Bounds on the lowest ²Σu⁺ and ⁴Πg levels of Li₃⁶⁺ (line, R = 0.5 bohr)

Three electrons move in the continuum around fixed nuclei: Li(1), Li(2) and Li(3) lie on a line in that order, with spacing R, where R = 0.5. In atomic units Ĥ = h₁ + h₂ + h₃ + 1/r₁₂ + 1/r₁₃ + 1/r₂₃, with h = −∇²/2 − 3/r_Li(1) − 3/r_Li(2) − 3/r_Li(3). Energies omit the nuclear repulsion, 2·9/0.5 + 9/1 = 45. The point group is D∞h, of whose rotations about the z axis only multiples of 45° are used to sort the states. In each of the sectors ²Σu⁺ (transforming like z) and ⁴Πg (transforming like xz), the levels are E₀ ≤ E₁ ≤ …, with each multiplet counted once. Enclose E₀.

Bounds are rounded outwards (lower ones and ρ down, upper ones up). Percentage gaps come from the printed numbers.

The simplest bound unites the centres. With the hydrogen-like g_A = −∇²/2 − 9/r_A, h = (1/3)g_Li(1) + (1/3)g_Li(2) + (1/3)g_Li(3), so dropping the repulsion and filling each g's shells gives at least −91.125 for doublets (1s² 2s) and −60.75 for quartets (1s 2s 2p). The states of h below −1.95 are counted by the eigenvalues above 1 of its Birman–Schwinger kernel. Expanding that in 1950 Sturmians, with a bound on the rest, shows that eigenvalue number 31 is at most 0.959, so there are only 30: 6×σg + 4×σu + 4×πu + 2×πg + 2×δg + δu + φu. Gaussian orbitals |i⟩ approximate those, and 3×σg + πg + δg + 2×σu + 2×πu more allow for correlation. Bounds on their residuals prove h ≥ Σ eᵢ|i⟩⟨i| − 1.95(1 − P), where P projects on all 43. These are the main ones used below, with their radius about the centre of charge, their mean inverse distance from each kind of centre (which shows where they sit) and their e:

orbital | √⟨r²⟩ | ⟨1/r_Li(1)⟩ | ⟨1/r_Li(2)⟩ | e
1σg | 0.454 | 2.16 | 3.43 | −16.216
1σu | 0.657 | 2.45 | 1.86 | −11.477
1πu | 0.841 | 1.28 | 1.54 | −7.395
2σg | 0.953 | 1.54 | 1.98 | −6.963
1πg | 1.3 | 1.01 | 0.98 | −4.575
2σu | 1.5 | 0.94 | 0.86 | −4.544
1δg | 1.4 | 0.80 | 0.86 | −4.012
2πu | 1.8 | 0.70 | 0.79 | −3.669
3σu | 2.0 | 0.64 | 0.62 | −2.668
3πu | 2.0 | 0.60 | 0.59 | −2.613
4σu | 2.8 | 0.52 | 0.50 | −2.509
4πu | 3.2 | 0.43 | 0.47 | −2.175

Without repulsion a configuration has its bare energy, the sum of its e. Bazley's projection restores part of the repulsion: by Cauchy–Schwarz, 1/r₁₂ is at least the operator that is (Q r₁₂ Q)⁻¹ on a set Q of orbital pairs and 0 elsewhere. One use of it is to split Ĥ into pairs, as half the sum of hᵢ + hⱼ + 2/rᵢⱼ. Each term is then above −25.158 (³Σu⁺) as a triplet and −28.461 (¹Σg⁺) as a singlet. That gives (3/4)(−25.158 − 28.461) ≥ −40.215 for doublets, which have on average 3/2 pairs of each kind, and (3/2)(−25.158) ≥ −37.737 for quartets, whose three pairs are all triplets. With the three projected repulsions kept together, a state with an electron outside P is only known to lie above the other two electrons' bound plus that electron's −1.95. That is a ceiling on the bounds, at −30.381 − 1.95 = −32.331 for doublets and −26.405 − 1.95 = −28.355 for quartets. With all pairs in Q, the sectors with the lowest bounds are:

sector | lowest configuration | bare | configurations | E₀ ≥
²Σu⁺ | (1σg)² 1σu | −16.216 − 16.216 − 11.477 = −43.909 | 1454 | −38.969
²Πu | (1σg)² 1πu | −16.216 − 16.216 − 7.395 = −39.827 | 2267 | −35.349
²Σg⁺ | (1σg)² 2σg | −16.216 − 16.216 − 6.963 = −39.395 | 1536 | −35.068
²Πg | (1σg)² 1πg | −16.216 − 16.216 − 4.575 = −37.007 | 2115 | −33.245
²Δg | (1σg)² 1δg | −16.216 − 16.216 − 4.012 = −36.444 | 1712 | −32.907
⁴Πg | 1σg 1σu 1πu | −16.216 − 11.477 − 7.395 = −35.088 | 1020 | −31.532
⁴Σu⁺ | 1σg 1σu 2σg | −16.216 − 11.477 − 6.963 = −34.656 | 638 | −31.241
⁴Σg⁺ | 1σg 1σu 2σu | −16.216 − 11.477 − 4.544 = −32.237 | 627 | −29.506
⁴Πu | 1σg 1σu 1πg | −16.216 − 11.477 − 4.575 = −32.268 | 1050 | −29.306
⁴Δu | 1σg 1σu 1δg | −16.216 − 11.477 − 4.012 = −31.705 | 745 | −28.966

The next bare energies in ²Σu⁺ are (1σg)² 2σu at −36.976, (1σg)² 3σu at −35.100 and (1σg)² 4σu at −34.941. The next bare energies in ⁴Πg are 1σg 1σu 2πu at −31.362, 1σg 1σu 3πu at −30.306 and 1σg 1σu 4πu at −29.868. With Q limited to pairs of the lowest orbitals (25 s in all), the ceiling and the first two levels' bounds are:

orbitals | ²Σu⁺ ceiling | E₀ ≥ | E₁ ≥ | ⁴Πg ceiling | E₀ ≥ | E₁ ≥
2 | −32.603 | −39.551 | −35.198 | −28.492 | −33.938 | −30.212
4 | −32.586 | −39.534 | −35.181 | −28.492 | −31.871 | −30.212
5 | −32.516 | −39.396 | −35.111 | −28.438 | −31.811 | −30.158
8 | −32.511 | −39.364 | −35.106 | −28.434 | −31.770 | −30.154
13 | −32.497 | −39.311 | −33.721 | −28.420 | −31.709 | −29.084
18 | −32.481 | −39.284 | −33.689 | −28.413 | −31.699 | −28.961
30 | −32.470 | −39.257 | −33.650 | −28.406 | −31.672 | −28.927
36 | −32.443 | −39.136 | −33.567 | −28.379 | −31.609 | −28.884
43 | −32.331 | −38.969 | −33.443 | −28.355 | −31.532 | −28.819

For a normalized ψ of K symmetrized correlated Gaussians, λ = ⟨Ĥ⟩ is an upper bound and r = (Ĥ − λ)ψ is the residual. If λ < ρ ≤ E₁, then (Ĥ − E₀)(Ĥ − ρ) ≥ 0, which gives Temple's E₀ ≥ λ − ‖r‖²/(ρ − λ). Even with half its kinetic energy, h is certified to stay above −22. So with T the electrons' kinetic energy and any s > 0, Ĥ + c ≥ (T + s)/2 for c = 66 + s/2. Dividing the product by Ĥ + c discounts the residual's short wavelengths, and gives the weighted bound E₀ ≥ λ − μ(ρ + c)/(ρ − λ) for a certified μ ≥ 2⟨r|(T + s)⁻¹|r⟩. Both norms are rounded up far enough to cover the rounding of λ.

²Σu⁺ has ρ = −33.45, s = 10 and c = 71:

K | λ | ‖r‖² | μ | Temple's bound | weighted bound | seconds
4 | −38.294 | 108 | 0.850 | −60.6 | −44.884 | 0.3
8 | −38.593 | 68.8 | 0.335 | −52.0 | −41.039 | 0.6
16 | −38.702 | 49.1 | 0.137 | −48.06 | −39.682 | 1.4
32 | −38.751 | 30.0 | 0.0407 | −44.42 | −39.040 | 4.0
64 | −38.7653 | 14.5 | 0.0101 | −41.50 | −38.8367 | 14
128 | −38.7685 | 7.42 | 0.00195 | −40.17 | −38.7823 | 48
256 | −38.76915 | 3.75 | 0.000354 | −39.475 | −38.77165 | 180

In the last row ρ − λ = 5.31915, so the weighted bound subtracts 0.000354·37.55/5.31915 ≤ 0.00250.

⁴Πg has ρ = −28.819, s = 20 and c = 76 (its Gaussians also reach ⁴Φg, which Bazley's bound puts above −28.355):

K | λ | ‖r‖² | μ | Temple's bound | weighted bound | seconds
2 | −30.695 | 82.4 | 0.996 | −74.7 | −55.745 | 0.1
4 | −31.145 | 61.0 | 0.405 | −57.4 | −39.361 | 0.2
8 | −31.365 | 41.7 | 0.182 | −47.8 | −34.738 | 0.8
16 | −31.450 | 30.0 | 0.0660 | −42.9 | −32.634 | 2.9
32 | −31.478 | 16.6 | 0.0178 | −37.73 | −31.794 | 6.8
64 | −31.4847 | 8.35 | 0.00462 | −34.62 | −31.5665 | 27
128 | −31.4864 | 3.82 | 0.00117 | −32.92 | −31.5071 | 92

In the last row ρ − λ = 2.6674, so the weighted bound subtracts 0.00117·47.181/2.6674 ≤ 0.0207.

Here are the lower bounds together. In brackets is each one's gap to the best upper bound, relative to the ionization energy (the ion's ground energy, from a separate trial function, less this level's upper bound: −30.263 + 38.769 = 8.506 for ²Σu⁺) and the mean electron repulsion (3.452 for ⁴Πg).

method | ²Σu⁺ | ⁴Πg
united centres | −91.125 (616%) | −60.75 (848%)
bare | −43.909 (60%) | −35.088 (104%)
pairs | −40.215 (17%) | −37.737 (181%)
Bazley, 43 orbitals | −38.969 (2.3%) | −31.532 (1.3%)
Temple | −39.475 (8.3%) | −32.92 (42%)
weighted | −38.77165 (0.029%) | −31.5071 (0.60%)
E₀ ∈ | [−38.77165, −38.76915] | [−31.5071, −31.4864]

⁴Πg − ²Σu⁺ is in [7.26205, 7.28525], and the first row whose bound on ⁴Πg proves that order is "bare". Adding 45 for the centres puts ²Σu⁺ above 6.228, at least 19.728 above separated ground-state Li²⁺ + Li²⁺ + Li²⁺ (−9/2 − 9/2 − 9/2 = −13.5). Adding 45 for the centres puts ⁴Πg above 13.492, at least 26.992 above separated ground-state Li²⁺ + Li²⁺ + Li²⁺. The lowest doublet is ²Σu⁺, as the same methods give ²Πu ≥ −35.349, ²Σg⁺ ≥ −35.068, ²Πg ≥ −33.245 and at least −32.907 in every other sector. The lowest quartet is ⁴Πg, as the same methods give ⁴Σu⁺ ≥ −31.241, ⁴Σg⁺ ≥ −29.506, ⁴Πu ≥ −29.306 and at least −28.966 in every other sector. The last trial functions have these means, which are not bounds (Σ runs over the electrons or their pairs, and equivalent centres are averaged):

state | kinetic energy | r₁₂ | Σ1/rᵢⱼ | Σ1/r_Li(1) | Σ1/r_Li(2)
²Σu⁺ | 20.491 | 0.787 | 4.904 | 6.618 | 8.153
⁴Πg | 18.793 | 1.02 | 3.452 | 5.732 | 6.447